Barta's bound for the XXZ model on a 15-site fragment of the face-centred cubic lattice

For 15 spins 1/2, H = Σ (−SᵢˣSⱼˣ − SᵢʸSⱼʸ + SᵢᶻSⱼᶻ) over 24 bonds: 1–5, 1–7, 2–6, 2–9, 3–7, 3–10, 4–9, 4–11, 5–7, 5–8, 5–12, 6–8, 6–9, 6–13, 7–10, 7–12, 7–14, 8–10, 8–11, 9–11, 9–13, 9–15, 10–14, 11–15. Bound the lowest energy E with total Sᶻ = 1/2, and the step from E to the lowest energy with Sᶻ = 3/2.

Bounds are rounded outwards (lower ones down, upper ones up) unless marked “about”. Errors and the step's range come from the printed bounds.

Every exchange element is −1/2, though the graph has odd loops, so E ≥ min Hψ/ψ for any ψ > 0 on the 6435 configurations with 7 spins down. If a counts antiparallel bonds, ψ = 1 has Hψ/ψ = 6 − a. As a is at most 18 and averages 24×2×7×8/(15×14) = 64/5, −12 ≤ E ≤ −6.800.

Take ψ = tᵃ with t = 1.32. Exchanging an antiparallel bond's spins adds −½t^(the change in a) to the diagonal energy. The worst configuration at each a:
a | configurations | down spins of the worst | Hψ/ψ
18 | 46 | {1,3,6,9,11,12,14} | −3 − ½(6 + 12t⁻²) ≥ −9.444
16 | 845 | {1,3,6,7,9,11,12} | −2 − ½(3t² + 5 + 8t⁻²) ≥ −9.410
14 | 2288 | {2,4…8,10} | −1 − ½(t⁴ + 3t² + 6 + 4t⁻²) ≥ −9.280
12 | 2104 | {1,2,4,5,6,8,10} | −½(t⁴ + 6t² + 5) ≥ −9.246
10 | 836 | {1,2,3,5,6,8,10} | 1 − ½(t⁶ + 2t⁴ + 3t² + 4) ≥ −9.295
8 | 254 | {1…5,7,12} | 2 − ½(t⁶ + 2t⁴ + 5t²) ≥ −8.037
6 | 52 | {1,2,3,5,7,12,14} | 3 − ½(t⁶ + 2t⁴ + t² + 2) ≥ −4.553
4 | 8 | {1,3,5,7,8,10,12} | 4 − ½(3t⁴ + t²) ≥ −1.426
2 | 2 | {1,3,5,7,10,12,14} | 5 − ½(2t⁴) ≥ 1.964
So E ≥ −9.444. Raising t worsens the row a = 16, and lowering it a = 18. Numerically, those values of a hold 49% and 10% of the true state's weight.

For comparison, H is half the sum of the stars of 2, 4 and 6 bonds around every site, with the minima −(2 + 2)/4, −(4 + 2)/4 and −(6 + 2)/4, so E ≥ ½(−8×1 − 5×1.5 − 2×2) = −9.75.

The eigenvector certifies −8.30330 ≤ E ≤ −8.30329. Barta's and Rayleigh's bounds, each optimized, with parameters counted after symmetry and errors relative to that upper end:
  tᵃ (1 parameter): −9.419 (13%) and −8.096 (2.5%)
  a factor per bond and site (7 parameters): −8.832 (6.4%) and −8.182 (1.5%)
  + pairs at distance 2 (13 parameters): −8.675 (4.5%) and −8.288 (0.18%)
  + all pairs (15 parameters): −8.607 (3.7%) and −8.288 (0.18%)
Rayleigh's best t is about 1.382, and at its unrounded value Barta's bound is about −11.0.

With 6 spins down, such functions give [−8.416, −8.108]. So by them alone the step lies between −8.416 + 8.288 = −0.128 and −8.108 + 8.607 = 0.499, which doesn't even show its sign. That sector's eigenvector certifies [−8.13399, −8.13398], and the two eigenvectors narrow the difference to [0.1693, 0.16932].